A donor in a parabolic wire

The confinement has ω_x = 0.4 and ω_y = 0.4. In effective atomic units and without spin, H = ½p² + 0.08x² + 0.08y² − 1/r. Enclose E, the lowest level with L_z = m = 1 and even parity under z → −z, in the 3D continuum.

Bounds, including intermediate ones, are rounded outwards (lower ones down, upper ones up), and each ε up to which W ≥ 0 is proved is rounded down. Gaps and percentages come from the printed numbers.

Expanded, H = H₀ − 1/r with H₀ = ½p² + 0.08ρ², where ρ² = x² + y². Its transverse frequency is 0.4. Its spectrum in the sector starts at E₀ = 2·0.4 = 0.8.

Dropping the harmonic terms leaves the Coulomb level n = 2, so E ≥ −1/8. The tangent 0.08ρ² ≥ 0.334 − 0.34875/ρ² turns |m| = 1 into 0.55 and n into 1.55, so E ≥ 0.1258. Giving 0.235p² to the attraction puts its level n = 2 at −0.125/0.47. Then H₀ − 0.235p² starts at 0.8·√0.53 ≥ 0.5824. Together, E ≥ 0.3164. From above, the trial function r e^(−λr) with nℓ = 2p has ⟨H⟩ = 0.5λ² − 0.5λ + 0.48/λ², and λ = 1.1 gives E ≤ 0.4517.

To prove E ≥ ε, show that H − ε has no negative eigenvalue. For a share t of the kinetic energy, write H − ε = [t(p² + λ²)/2 − 1/r] + W. The bracket is diagonal in the Sturmians, which are Coulomb functions with the common exponent λ and ⟨1/r⟩ = 1. Its entries are tλn − 1, with n = radial nodes + ℓ + 1, so only the first few are negative. If W ≥ 0, then W ≥ WP(PWP)⁻¹PW for any projector P (Aronszajn), and with P on a few Sturmians that leaves a finite matrix. For one function φ, with w = ⟨s, Wφ⟩ on each Sturmian s, the determinant changes sign, so that one negative eigenvalue is lifted, if ⟨φ, Wφ⟩ + Σw²/(tλn − 1) < 0. Sturmians left out of a table have w = 0.

Take t = 0.343, λ = 1.3 and ε = 0.357. Then H₀ − 0.1715p² starts at 0.8·√0.657 ≥ 0.64844. That is at least ε + tλ²/2 = 0.646835, so W ≥ 0. For the single Sturmian φ with nℓ = 2p,
  Wφ = [1.7082/r − 1.202 + 0.08ρ²]φ.
The table has each operator's element between s and φ at λ = 1. By scaling, w is their sum with the weights −1.202/1.3 ≈ −0.924615 and 0.08/1.3³ ≈ 0.0364133, plus 1.7082 for s = φ.
s (nℓ) | overlap | ρ² | w | tλn − 1 | w²/(tλn − 1)
2p | 2 | 12 | 0.29593 | −0.1082 | −0.80938
3p | −1 | −18 | 0.26918 | 0.3377 | 0.21456
4p | 0 | 18√10/5 | 0.41454 | 0.7836 | 0.21930
4f | 0 | −8√15/5 | −0.22564 | 0.7836 | 0.064974
5p | 0 | −6√5/5 | −0.097707 | 1.2295 | 0.0077647
5f | 0 | 2√30/5 | 0.079778 | 1.2295 | 0.0051765
The last column and ⟨φ, Wφ⟩ = 0.29593 add up to −0.0017 < 0. That lifts the bracket's only negative entry, so E ≥ 0.357.

A mixture φ = Σ c·s does better, at t = 0.33, λ = 1.3 and ε = 0.37. Then H₀ − 0.165p² starts at 0.8·√0.67 ≥ 0.65482. That covers ε + tλ²/2 = 0.64885. With ⟨X⟩ for ⟨s, Xφ⟩ at λ = 1.3,
  w = ⟨s, Wφ⟩ = 0.871·n·c − 1.215⟨1⟩ + 0.08⟨ρ²⟩.
s (nℓ) | c | ⟨1⟩ | ⟨ρ²⟩ | w | tλn − 1 | w²/(tλn − 1)
2p | 15 | 24.615 | 90.314 | 3.448 | −0.142 | −83.72
3p | −2 | −14.938 | −133.63 | 2.233 | 0.287 | 17.37
4p | −1 | −0.6444 | 66.00 | 2.579 | 0.716 | 9.289
4f | 1 | 3.077 | −25.64 | −2.306 | 0.716 | 7.427
5p | 0 | 1.6318 | 16.608 | −0.6540 | 1.145 | 0.37
5f | 0 | −1.088 | −11.60 | 0.3939 | 1.145 | 0.14
6p | 0 | 0 | −26.58 | −2.126 | 1.574 | 2.872
6f | 0 | 0 | 20.07 | 1.606 | 1.574 | 1.639
6h | 0 | 0 | −14.60 | −1.168 | 1.574 | 0.8667
7p | 0 | 0 | 6.840 | 0.5472 | 2.003 | 0.15
7f | 0 | 0 | −5.658 | −0.4526 | 2.003 | 0.10
7h | 0 | 0 | 4.214 | 0.3371 | 2.003 | 0.057
Here Σ cw = 42.37 and the last column sums to −43.44. Their total is negative, so E ≥ 0.37.

Now P takes all Sturmians with n ≤ N. The upper bound is Rayleigh–Ritz's in the same shells, with its own λ, and both are checked in interval arithmetic.
N | functions | λ | t | lower | upper | gap/binding | seconds, given λ
2 | 1 | 1.3 | 0.343 | 0.357 | 0.452 | 0.23 | 0.02
3 | 2 | 1.7 | 0.231 | 0.365 | 0.413 | 0.11 | 0.02
4 | 4 | 1.4 | 0.3 | 0.3740 | 0.3888 | 0.035 | 0.02
6 | 9 | 1.4 | 0.296 | 0.3797 | 0.38223 | 0.0060 | 0.03
8 | 16 | 2 | 0.173 | 0.38114 | 0.38158 | 0.0011 | 0.03
11 | 30 | 2 | 0.173 | 0.381396 | 0.381422 | 6.2e-5 | 0.03
15 | 56 | 2 | 0.173 | 0.38141072 | 0.38141167 | 2.3e-6 | 0.04
21 | 110 | 2 | 0.17 | 0.3814113446 | 0.3814113538 | 2.2e-8 | 0.05
The binding energy obeys 0.4185886462 ≤ E₀ − E ≤ 0.4185886554, and relative gaps use its lower end. The earlier lower bounds fall short of the best upper one by 121% (free atom), 61% (tangent), 16% (shared kinetic energy), 5.8% (one-function projection) and 2.7% (mixture). For a host like InP (mass 0.08, permittivity 12.5) the energy unit is 13.9 meV, so this level lies about 5.82 meV below E₀.

Keeping only the lowest angular momenta, at N = 11 and the same λ, with t searched afresh:
max ℓ | its weight in ψ at N = 21 (uncertified) | lower | upper
1 | 0.95468 | 0.370 | 0.404
3 | 0.04177 | 0.3799 | 0.3841
5 | 0.00320 | 0.38118 | 0.38179
7 | 3.2e-4 | 0.381367 | 0.381470

At N = 11 and λ = 2, a small t leaves more Sturmians with tλn < 1, and a large t makes W ≥ 0 fail sooner:
t | 1/(tλ) | W ≥ 0 is proved up to ε = | lower
0.02 | 25.0 | 0.7519 | none found
0.04 | 12.5 | 0.7038 | none found
0.1 | 5.00 | 0.5589 | 0.381340
0.173 | 2.89 | 0.3815 | 0.381396
0.34 | 1.47 | −0.0301 | −0.031

The best Ritz function's moments (uncertified), with the first trial's in brackets, are ⟨1/r⟩ ≈ 0.512 (0.550), ⟨ρ²⟩ ≈ 3.98 (4.96) and ⟨z²⟩ ≈ 2.09 (1.24).

Other levels, bounded the same way:
sector | level | lower | upper | level − E ≥ | ≤
m = 0, even in z | 1 | −0.38232 | −0.38224 | −0.76374 | −0.76365
m = 0, odd in z | 1 | 0.15170 | 0.15171 | −0.22972 | −0.22970
m = 1, odd in z | 1 | 0.60520 | 0.60521 | 0.22378 | 0.22380

The sector's lowest level of H + gρ² is concave in g, and its slope is the mean ⟨ρ²⟩. So the chords between lower bounds at ±g and E ≤ 0.3814113538 enclose that mean.
g | lower at g | lower at −g | mean ≥ | ≤
0.02 | 0.4572803091 | 0.2968942723 | 3.79 | 4.23
0.002 | 0.3893388579 | 0.3733987971 | 3.963 | 4.007
0.0002 | 0.3822078744 | 0.3806139645 | 3.9826 | 3.9870